Sobolev-type inequalities for a Coulomb-plus-linear potential on the half-line

(a) A particle on the half-line x > 0, with ψ(0) = 0, has H = −d²/dx² + V with V = x/2 − 4/x (ħ²/2m = 1). E₀ is its lowest energy. Bound E₀ from below by integrals over the classically allowed region.
(b) As in (a), with V = x/2 − 16/x.

Bounds are rounded outwards (lower ones down, upper ones up), and integrals are rounded up. Gaps and percentages come from the rounded numbers as printed.

(a) Writing ψ = xf(x) makes f a radial function in 3 dimensions, with ∇²f = f″ + 2f′/x and weight x².

On the line, a well −v binds with energy at most κ², where κ^(2p − 1) = Cₚ∫vᵖ, C₁ = 1/2, C₂ = 3/16 and C₃ = 5/36 (Keller's sharp form of Sobolev's inequality). In the variable ln x, H ≥ μ says that the well x²(μ − V) binds with κ ≤ 1/2. V increases, so for μ = V(R) it is enough that Cₚ∫x^(2p − 1)(μ − V)ᵖ dx over (0, R) is at most (1/2)^(2p − 1).

With x = Rs, μ − V = a(1 − s) + b(1/s − 1), where a = R/2 and b = 4/R. Let Iₚ = ∫x^(2p − 1)(μ − V)ᵖ over (0, R).

I₁ = R²(a/6 + b/2) = R³/12 + 2R. At R = 0.49, with each term rounded up, that is at most 0.0099 + 0.98 = 0.9899, within the allowed 1, so E₀ ≥ (1/2)·0.49 − 4/0.49 = −77599/9800 > −7.919.

I₂ = R⁴(a²/60 + ab/15 + b²/12) = R⁶/240 + 2R⁴/15 + 4R²/3. At R = 0.68, with each term rounded up, that is at most 0.0005 + 0.0286 + 0.6166 = 0.6457, within the allowed 2/3, so E₀ ≥ (1/2)·0.68 − 4/0.68 = −4711/850 > −5.543.

I₃ = R⁶(a³/504 + 3a²b/280 + 3ab²/140 + b³/60) = R⁹/4032 + 3R⁷/280 + 6R⁵/35 + 16R³/15. At R = 0.58, with each term rounded up, that is at most 0.0001 + 0.0003 + 0.0113 + 0.2082 = 0.2199, within the allowed 9/40, so E₀ ≥ (1/2)·0.58 − 4/0.58 = −19159/2900 > −6.607.

Upper bound. The mean energy of any trial state is at least E₀. The state f = e^(−ax) has ⟨xⁿ⁺¹⟩/⟨xⁿ⟩ = (n + 3)/(2a), and kinetic energy a². So ⟨H⟩ = a² + 3/(4a) − 4a, which has a minimum near a = 2.09, and a = 2 gives E₀ ≤ 4 + 3/8 − 8 = −29/8 = −3.625.

So −5.543 ≤ E₀ ≤ −3.625, a gap of 44% of the kinetic energy (4.35). Numerically (uncertified) E₀ ≈ −3.6354. On the same scale the lower bounds −7.919, −5.543 and −6.607 miss it by 98%, 44% and 68%, and the upper by 0.24%.

(b) With x = Rs, μ − V = a(1 − s) + b(1/s − 1), where a = R/2 and b = 16/R.

I₁ = R²(a/6 + b/2) = R³/12 + 8R. At R = 0.1225, with each term rounded up, that is at most 0.0002 + 0.98 = 0.9802, within the allowed 1, so E₀ ≥ (1/2)·0.1225 − 16/0.1225 > −130.551.

I₂ = R⁴(a²/60 + ab/15 + b²/12) = R⁶/240 + 8R⁴/15 + 64R²/3. At R = 0.175, with each term rounded up, that is at most 0.0001 + 0.0006 + 0.6534 = 0.6541, within the allowed 2/3, so E₀ ≥ (1/2)·0.175 − 16/0.175 = −51151/560 > −91.342.

I₃ = R⁶(a³/504 + 3a²b/280 + 3ab²/140 + b³/60) = R⁹/4032 + 3R⁷/70 + 96R⁵/35 + 1024R³/15. At R = 0.1475, with each term rounded up, that is at most 0.0001 + 0.0001 + 0.0002 + 0.2191 = 0.2195, within the allowed 9/40, so E₀ ≥ (1/2)·0.1475 − 16/0.1475 > −108.401.

Upper bound. The state f = e^(−ax) has ⟨xⁿ⁺¹⟩/⟨xⁿ⟩ = (n + 3)/(2a), and kinetic energy a². So ⟨H⟩ = a² + 3/(4a) − 16a, which has a minimum near a = 8.01, and a = 8 gives E₀ ≤ 64 + 3/32 − 128 = −2045/32 < −63.906.

So −91.342 ≤ E₀ ≤ −63.906, a gap of 43% of the kinetic energy (64.1). Numerically (uncertified) E₀ ≈ −63.9063. On the same scale the lower bounds −130.551, −91.342 and −108.401 miss it by 104%, 43% and 69%, and the upper by 0.00047%.